A wire network of eight cells at flux 1/5 per square

· · 1 · · ·
· 2 2 · · ·
· 3 4 5 5 6
· 3 5 5 5 ·
7 8 8 · · ·

Equal digits mark the unit squares of one cell, and thin wires follow the cells' outlines. With f = 1/5 flux quanta per square, bound the lowest eigenvalue λ of (−i d/ds − a)², where a is the vector potential along a wire and junctions are Kirchhoff. In a superconductor, λ sets the Little–Parks shift of Tc.

Bounds are rounded outwards (lower ones down, upper ones up). Percentages come from the printed bounds.

From the picture's lower left corner, the junctions are at A(2, 4), B(3, 4), C(1, 3), D(2, 3), E(3, 3), F(5, 3), G(2, 2), H(5, 2), I(1, 1), J(2, 1), K(3, 1), L(1, 0). A ring of length P whose flux is δ from an integer costs at least (2πδ/P)². Share out each wire's kinetic energy among rings:

cells enclosed | wires | P | flux | level | share | share×level ≥
1 | AB AB′ | 4 | 1/5 | π²/100 | 1/2 | 0.0493
2 | AB AC BE CD DE | 6 | 2/5 | 4π²/225 | 1/6 | 0.0292
3 | CD CI DG GJ IJ | 6 | 2/5 | 4π²/225 | 1/6 | 0.0292
4 | DE DG EG | 4 | 1/5 | π²/100 | 1/6 | 0.0164
6 | FH FH′ | 4 | 1/5 | π²/100 | 1/3 | 0.0328
7 | IL IL′ | 4 | 1/5 | π²/100 | 1/2 | 0.0493
8 | IJ IL JK KL | 6 | 2/5 | 4π²/225 | 1/6 | 0.0292
2, 4 | AB AC BE CD DG EG | 8 | 3/5 | π²/100 | 1/6 | 0.0164
5, 8 | EF EG FH GJ HK IJ IL KL | 14 | 7/5 | 4π²/1225 | 1/3 | 0.0107
3, 4, 5 | CD CI DE EF FH HK IJ JK | 12 | 8/5 | π²/225 | 1/3 | 0.0146
4, 5, 6 | DE DG EF FH′ GJ HK JK | 12 | 7/5 | π²/225 | 1/3 | 0.0146

No wire's shares may exceed 1 in all, and each wire collects share×level from every ring through it. The phase θ is for later.

wire | cells beside it | ℓ | θ = 2πf∫x dy | share used | cost per probability
AB | 1, 2 | 1 | 0 | 5/6 | 0.0493 + 0.0292 + 0.0164 = 0.0949
AB′ | 1 | 3 | −2π/5 | 1/2 | 0.0493
AC | 2 | 2 | −2π/5 | 1/3 | 0.0292 + 0.0164 = 0.0456
BE | 2 | 1 | −6π/5 | 1/3 | 0.0292 + 0.0164 = 0.0456
CD | 2, 3 | 1 | 0 | 5/6 | 0.0292 + 0.0292 + 0.0164 + 0.0146 = 0.0894
CI | 3 | 2 | −4π/5 | 1/2 | 0.0292 + 0.0146 = 0.0438
DE | 2, 4 | 1 | 0 | 1 | 0.0292 + 0.0164 + 0.0146 + 0.0146 = 0.0748
DG | 3, 4 | 1 | −4π/5 | 5/6 | 0.0292 + 0.0164 + 0.0164 + 0.0146 = 0.0766
EF | 5 | 2 | 0 | 1 | 0.0107 + 0.0146 + 0.0146 = 0.0399
EG | 4, 5 | 2 | −6π/5 | 2/3 | 0.0164 + 0.0164 + 0.0107 = 0.0435
FH | 5, 6 | 1 | −2π | 1 | 0.0328 + 0.0107 + 0.0146 = 0.0581
FH′ | 6 | 3 | −12π/5 | 2/3 | 0.0328 + 0.0146 = 0.0474
GJ | 3, 5 | 1 | −4π/5 | 5/6 | 0.0292 + 0.0107 + 0.0146 = 0.0545
HK | 5 | 3 | −2π | 1 | 0.0107 + 0.0146 + 0.0146 = 0.0399
IJ | 3, 8 | 1 | 0 | 1 | 0.0292 + 0.0292 + 0.0107 + 0.0146 = 0.0837
IL | 7, 8 | 1 | −2π/5 | 1 | 0.0493 + 0.0292 + 0.0107 = 0.0892
IL′ | 7 | 3 | 0 | 1/2 | 0.0493
JK | 5, 8 | 1 | 0 | 5/6 | 0.0292 + 0.0146 + 0.0146 = 0.0584
KL | 8 | 3 | −6π/5 | 1/2 | 0.0292 + 0.0107 = 0.0399

The cheapest wire bounds the whole, so λ ≥ 0.0399, set by EF, HK and KL. From above, London's trial state has constant modulus. If its phase winds (0, 0, 1, 0, 1, 0, 0, 0) times around the cells, its loop currents 2πj obey Kirchhoff's equations, with lengths as resistances and winding − flux as the source:

4j₁ − j₂ = −1/5
−j₁ + 6j₂ − j₃ − j₄ = −2/5
−j₂ + 6j₃ − j₄ − j₅ − j₈ = 1 − 2/5
−j₂ − j₃ + 4j₄ − 2j₅ = −1/5
−j₃ − 2j₄ + 10j₅ − j₆ − j₈ = 1 − 1
−j₅ + 4j₆ = −1/5
4j₇ − j₈ = −1/5
−j₃ − j₅ − j₇ + 6j₈ = −2/5

Thus j ≈ (−0.069690, −0.078761, 0.061159, −0.064036, −0.019271, −0.054818, −0.067744, −0.070976), and Σj×(right side) ≈ 0.1478. Times 4π², over the total length 33, this gives λ ≤ 0.1769. The windings (0, 1, 0, 0, 1, 0, 0, 1) give the next-lowest value, 0.1795.

Solving on each wire gives an exact count. The levels below k² number Σ⌊kℓ/π⌋ plus the negative pivots of the Hermitian matrix with diagonal Σ cot kℓ and off-diagonals −Σexp(iθ)/sin kℓ.

Here every kℓ is below π, so only the pivots count.

k | pivots, A to L | count
0.3454 | 4.58, 3.49, 4.25, 6.28, 4.40, 4.02, 4.25, 0.832, 6.52, 4.99, 0.055, 0.034 | 0
0.3455 | 4.58, 3.49, 4.25, 6.28, 4.40, 4.02, 4.25, 0.830, 6.52, 4.99, 0.049, −0.152 | 1

The count gives 0.119301 ≤ λ ≤ 0.119371. The rings reach 33% of that upper bound, and London's exceeds it by 48%.

The three methods at this and other fields:

flux f | rings' bound, best shares | λ | London's bound | windings
1/12 | 0.0279 | 0.0582 to 0.0583 | 0.0630 | (0, 0, 0, 0, 1, 0, 0, 0)
1/6 | 0.0438 | 0.0975 to 0.0976 | 0.151 | (0, 0, 1, 0, 1, 0, 0, 0)
1/5 | 0.0415 | 0.119301 to 0.119371 | 0.177 | (0, 0, 1, 0, 1, 0, 0, 0)
1/4 | 0.0739 | 0.159 to 0.160 | 0.214 | (0, 1, 0, 0, 1, 0, 0, 1)
1/3 | 0.0375 | 0.164 to 0.165 | 0.187 | (0, 1, 1, 0, 2, 0, 0, 1)
5/12 | 0.0387 | 0.160 to 0.161 | 0.231 | (0, 1, 1, 0, 2, 0, 0, 1)
1/2 | 0.0711 | 0.160 to 0.161 | 0.307 | (0, 1, 1, 1, 2, 1, 0, 1)